Positive kernels for the spin-1 chain with Ising couplings (1/3)^(r − 1), short-range XX bonds and single-ion anisotropy

Each site n ∈ ℤ has a spin Sₙ of length 1 (ħ = 1), and

H = Σₙ Σᵣ J(r) SᶻₙSᶻₙ₊ᵣ + Σₙ [0.5 (SˣₙSˣₙ₊₁ + SʸₙSʸₙ₊₁) − 0.5 (Sᶻₙ)²],

with J(r) = (1/3)^(r − 1) for every r ≥ 1. Bound the ground-state energy per site, e, with no cut-off on the range.

Bounds are rounded outwards (lower ones down, upper ones up), and each term of a lower bound is rounded down. Gaps and percentages come from the printed numbers.

For a block of ℓ adjacent spins with total spin T, let Q(ℓ) = (Tᶻ)² ≥ 0. Summed over positions, it holds each pair at distance r < ℓ with weight 2(ℓ − r), and each (Sᶻₙ)² with weight ℓ. Since J = 1, 1/3, 1/9, 1/27, 1/81, 1/243, … is convex, the numbers a(ℓ) = [J(ℓ − 1) − 2J(ℓ) + J(ℓ + 1)]/2 are positive: a(4) = 2/81, a(5) = 2/243, a(6) = 2/729, a(7) = 2/2187, …. Per site, the sum of a(ℓ)Q(ℓ) over ℓ ≥ 4 is ½G(0) (Sᶻₙ)² + Σᵣ G(r) SᶻₙSᶻₙ₊ᵣ, where G equals J for r ≥ 3 and continues inwards along a straight line, G(2) = 5/27, G(1) = 7/27 and G(0) = 1/3. G is called a positive kernel because this operator is nonnegative.

Taking that operator out of H leaves J − G = 20/27 at r = 1 and 4/27 at r = 2, the short-range terms, and the self-energy −(1/6) (Sᶻₙ)². This is the sum of the translates of

K = (10/27) (Sᶻ₁Sᶻ₂ + Sᶻ₂Sᶻ₃) + (4/27) Sᶻ₁Sᶻ₃ + (1/4) (Sˣ₁Sˣ₂ + Sʸ₁Sʸ₂ + Sˣ₂Sˣ₃ + Sʸ₂Sʸ₃) − (2/9) [(Sᶻ₁)² + (Sᶻ₂)² + (Sᶻ₃)²],

and so at least K's lowest level per site. The sectors of K begin at −1.219 for total Sᶻ = 0 (7 states), −1.3905 for ±1 (6), −0.556 for ±2 (3) and 2/9 for ±3 (1). So e ≥ −1.3905.

A matrix-product state of bond dimension 24, with blocks of over 49 spins bounded piecewise by Cauchy–Schwarz, gives e ≤ −1.3384. It has ⟨Q(4)⟩ = 0.08, ⟨Q(5)⟩ = 0.93, ⟨Q(6)⟩ = 0.08, ⟨Q(7)⟩ = 0.93 and ⟨Q(12)⟩ = 0.08. Its Σ a(ℓ)⟨Q(ℓ)⟩ over 4 ≤ ℓ ≤ 49 is 0.011, which is 21% of the gap from −1.3384 down to −1.3905.

Using only blocks with ℓ ≥ 6 gives G(0), …, G(4) ≈ 0.053498, 0.0453, 0.0370, 0.0288, 0.02058, so J − G ≈ 0.9547, 0.2963, 0.0823, 0.0165. Sharing each remaining term unevenly among its copies on five spins gives

K = 0.2 Sᶻ₁Sᶻ₂ + 0.27735 Sᶻ₂Sᶻ₃ + 0.27735 Sᶻ₃Sᶻ₄ + 0.2 Sᶻ₄Sᶻ₅ + 0.2 Sᶻ₁Sᶻ₃ − 0.1037 Sᶻ₂Sᶻ₄ + 0.2 Sᶻ₃Sᶻ₅ + 0.04115 Sᶻ₁Sᶻ₄ + 0.04115 Sᶻ₂Sᶻ₅ + 0.0165 Sᶻ₁Sᶻ₅ + 0.1 (Sˣ₁Sˣ₂ + Sʸ₁Sʸ₂) + 0.15 (Sˣ₂Sˣ₃ + Sʸ₂Sʸ₃) + 0.15 (Sˣ₃Sˣ₄ + Sʸ₃Sʸ₄) + 0.1 (Sˣ₄Sˣ₅ + Sʸ₄Sʸ₅) − 0.2 (Sᶻ₂)² − 0.1267 (Sᶻ₃)² − 0.2 (Sᶻ₄)².

The lowest sectors of K begin at −1.341 for total Sᶻ = 0, −1.3449 for ±1, −1.216 for ±2 and −1.127 for ±3. So e ≥ −1.3449 − 0.0002 (rounding of the couplings) = −1.3451.

Below, couplings that fit in a cluster are bounded by minimizing over density matrices with equal left and right marginals. The longer ones are each set to their least value, −J(r), or absorbed in a kernel that equals J at those distances. It is the straight line, or an optimized one that may hold any squares of weighted sums of 25 adjacent spins. A gap is the distance to −1.3384 as a fraction of that bound's depth below the infinite-temperature energy of −1/3.

spins | ΣJ beyond the cluster | bond by bond | gap | straight line | gap | optimized | gap | its time
3 | 0.17 | −1.462 | 12% | −1.373 | 3.4% | −1.364 | 2.5% | 0.07 s
4 | 0.056 | −1.441 | 10% | −1.369 | 3.0% | −1.360 | 2.1% | 0.2 s
5 | 0.019 | −1.353 | 1.5% | −1.3438 | 0.54% | −1.3428 | 0.44% | 0.3 s

Altogether −1.3428 ≤ e ≤ −1.3384. The lower bound comes from the table's optimized entry for five spins, by a separate certificate that is not printed. On five spins the optimized kernel leaves a gap of 0.0044, 3.3 times smaller than the 0.0146 from bounding far bonds one by one. The kernels there, and the uncertified means of SᶻₙSᶻₙ₊ᵣ, are:

r | J | straight-line G | optimized G | mean with the optimized G | in the trial state
0 | – | 0.053 | 0.035 | – | –
1 | 1.0 | 0.045 | 0.028 | −0.879 | −0.897
2 | 0.33 | 0.037 | 0.023 | 0.829 | 0.855
3 | 0.11 | 0.029 | 0.019 | −0.828 | −0.852
4 | 0.037 | 0.021 | 0.015 | 0.857 | 0.851